Josephson array at offset charge 1/5 on the ruby lattice: moment bootstrap

On the infinite ruby lattice (the 3.4.6.4 tiling), each site has a phase θ and an integer charge n = −i∂/∂θ. A site has 2 hexagon bonds and 2 triangle bonds. With ν = n − 1/5 and θ_ij = θ_i − θ_j,
H = ½ Σ ν_i² − (1/3) Σ_hexagon cos θ_ij − (1/6) Σ_triangle cos θ_ij.
Bound the ground-state energy per site, e.

Bounds and proved ranges are rounded outwards (lower ends down, upper ends up). Gaps come from the rounded bounds.

A first lower bound is an uncertainty relation. Let C + iS = (1/3) Σ_hexagon exp i(θ − θ_j) + (1/6) Σ_triangle exp i(θ − θ_j) around a site, so that C² + S² ≤ 1. For A = ν − i(0.6)S, A†A ≥ 0 reads ν² ≥ 0.6C − 0.36S². A site's energy is at least ½ν² − ½C ≥ 0.18C² − 0.2C − 0.18, so e ≥ −53/225. Using instead ν² ≥ 0.04 and C ≤ 1 gives −0.48.

Trial states give the upper bounds −0.0720 from a mean-field product with ⟨n⟩ = 0.18 and |⟨exp iθ⟩| = 0.69; −0.0808 from a product of clusters of 4 sites.

The bootstrap works with the moments of a large periodic lattice's ground state, which stays a ground state when averaged over the space group, complex conjugation and the global phase. Let 1 be a neighbour of site 0 across a hexagon bond and 2 be a neighbour across a triangle bond, with a prime for another such neighbour, and average over the choices. Products are Weyl-ordered. Then
e = ½⟨ν²⟩ − (1/3)⟨cos(θ₀ − θ₁)⟩ − (1/6)⟨cos(θ₀ − θ₂)⟩.
Minimizing this under constraints that the ground state obeys gives a lower bound. For any operators O, the matrix ⟨O†O′⟩ is positive (positivity), and ⟨[H, O]⟩ = 0 (stationarity). As no O can lower the energy, the matrix G(O, O′) = ½⟨O†[H, O′] + O′†[H, O]⟩ is positive too (stability). For example,
⟨[H, ν₀ exp i(θ₀ − θ₁)]⟩ = −1/6 − (1/6)⟨cos(θ₁ − θ₁′)⟩ − (1/6)⟨cos(θ₁ − θ₂)⟩ − ⟨ν₀ν₁ cos(θ₀ − θ₁)⟩ + ⟨ν₀² cos(θ₀ − θ₁)⟩ + (1/6)⟨cos(2θ₀ − 2θ₁)⟩ + (1/6)⟨cos(2θ₀ − θ₁ − θ₁′)⟩ + (1/6)⟨cos(2θ₀ − θ₁ − θ₂)⟩ = 0
⟨[H, ν₀ exp i(θ₀ − θ₂)]⟩ = −1/12 − (1/3)⟨cos(θ₁ − θ₂)⟩ − (1/12)⟨cos(θ₂ − θ₂′)⟩ − ⟨ν₀ν₂ cos(θ₀ − θ₂)⟩ + ⟨ν₀² cos(θ₀ − θ₂)⟩ + (1/12)⟨cos(2θ₀ − 2θ₂)⟩ + (1/3)⟨cos(2θ₀ − θ₁ − θ₂)⟩ + (1/12)⟨cos(2θ₀ − θ₂ − θ₂′)⟩ = 0
G(exp(iθ), exp(iθ)) = 1/2 + ⟨ν⟩
G(exp(−iθ), exp(−iθ)) = 1/2 − ⟨ν⟩
G(exp i(θ₀ − θ₁), exp i(θ₀ − θ₁)) = 1

The first rung is positivity for the operators 1, ν₀, and ν_j and exp ±iθ_0j for the 4 neighbours j of site 0. Later rungs add stationarity and stability, which grow with the moments in use, and these groups of operators (not counting any that the first rung has):
phases (25 operators): exp iθ within three steps
far (30 operators): ν and exp iθ_ij on bonds with an end within one step
two-step (28 operators): exp iθ_ik for two-step paths ijk that contain site 0
doubles (44 operators): exp 2iθ_ij on bonds at site 0, and exp ±i(θ_ji + θ_jk) for paths ijk that contain site 0
kicks (52 operators): exp iθ_i times 1, ν_i, ν_j or exp iθ_ij, and adjoints, on the same bonds
currents (16 operators): ν_i exp ±iθ_ij there
integers: ⟨O†N(N − 1)O′⟩ is positive for phase factors O, as N = n₀ or n₀ + n_j is a whole number
Each dual certificate is checked in interval arithmetic. Its residual is controlled by a priori bounds from ⟨ν²⟩ ≤ 1.1, which holds because e is at most the energy of n = 0.

Each row keeps the earlier constraints. Where there was a choice, the first column shows the gap that each candidate would leave, and the best was taken. Gaps to −0.0808 are relative to the best trial state's gain over the state n = 0, which is 0.02 + 0.0808 = 0.1008.
gap if added | added | moments | largest matrix | e ≥ | gap | seconds (other candidates excluded)
– | first rung | 26 | 14 | −0.1859 | 104% | 0.01
phases 104%, far 95%, two-step 83%, doubles 67%, kicks 57%, currents 57%, integers 104%, stationarity 104%, stability 104% | kicks | 104 | 26 | −0.1386 | 57% | 0.04
phases 57%, far 55%, two-step 55%, doubles 57%, currents 57%, integers 54%, stationarity 56%, stability 57% | integers | 181 | 26 | −0.1348 | 54% | 0.08
phases 53%, far 51%, two-step 51%, doubles 53%, currents 51%, stationarity 53%, stability 54% | far | 299 | 44 | −0.1319 | 51% | 0.2
phases 51%, two-step 49%, doubles 49%, currents 42%, stationarity 48%, stability 51% | currents | 368 | 60 | −0.1233 | 42% | 0.2
phases 42%, two-step 37%, doubles 38%, stationarity 38%, stability 42% | two-step | 819 | 86 | −0.1183 | 37% | 0.6
phases 37%, doubles 34%, stationarity 34%, stability 37% | doubles | 1357 | 130 | −0.1148 | 34% | 2
phases 34%, stationarity 32%, stability 34% | stationarity | 1357 | 130 | −0.1133 | 32% | 2
phases 32%, stability 32% | phases | 1420 | 130 | −0.1133 | 32% | 3
– | stability | 1715 | 130 | −0.1133 | 32% | 3
The last rung has 125 stationarity equations. Its gap is 43% without currents, 36% without integers, 36% without far, 35% without two-step, 34% without doubles, 34% without stationarity and still 32% without any one of stability, phases or kicks.

Some optimal moments of the first and last rungs follow. They are uncertified, and quantities at an optimum use their unrounded values. Extremizing a moment on the last rung, with the energy held below the best trial state's, proves a range for it. A dash marks a first-rung moment that isn't in e.
moment | first rung | last rung | proved range
⟨ν⟩ | – | −0.05 | −0.20 to 0.19
⟨ν²⟩ | 0.20 | 0.29 | 0.18 to 0.44
⟨cos(θ₀ − θ₁)⟩ | 0.58 | 0.53 | 0.34 to 0.61
⟨cos(θ₀ − θ₂)⟩ | 0.55 | 0.49 | 0.20 to 0.59
⟨ν₀ν₁⟩ | – | −0.07 | −0.18 to 0.03
⟨cos(2θ₀ − 2θ₁)⟩ | – | 0.08 | −0.03 to 0.15
The bounds leave open whether the mean charge ⟨n⟩ = ⟨ν⟩ + 1/5 is exactly 0. In all, −0.1133 ≤ e ≤ −0.0808. Fitted to the last rung's moments, the operator A ≈ ν₀ + 0.05 − 0.33i Σ_hexagon sin θ_0j − 0.24i Σ_triangle sin θ_0j + 0.05i Σ_hexagon sin 2θ_0j + 0.047i Σ_triangle sin 2θ_0j has ⟨A†A⟩ = 0.0089 before rounding, against 0.29 for its first term alone, so its square is a nearly tight constraint.

With kicks, integers, far, currents and two-step added, at other Josephson couplings:
factor | e ≥ | trial state's e | ⟨ν⟩
1/4 | 0.01483 | 0.01573 | −0.204 to −0.187
1/2 | −0.010 | 0.004 | −0.25 to 0.02
2 | −0.419 | −0.369 | −0.32 to 0.31
4 | −1.138 | −1.083 | −0.33 to 0.33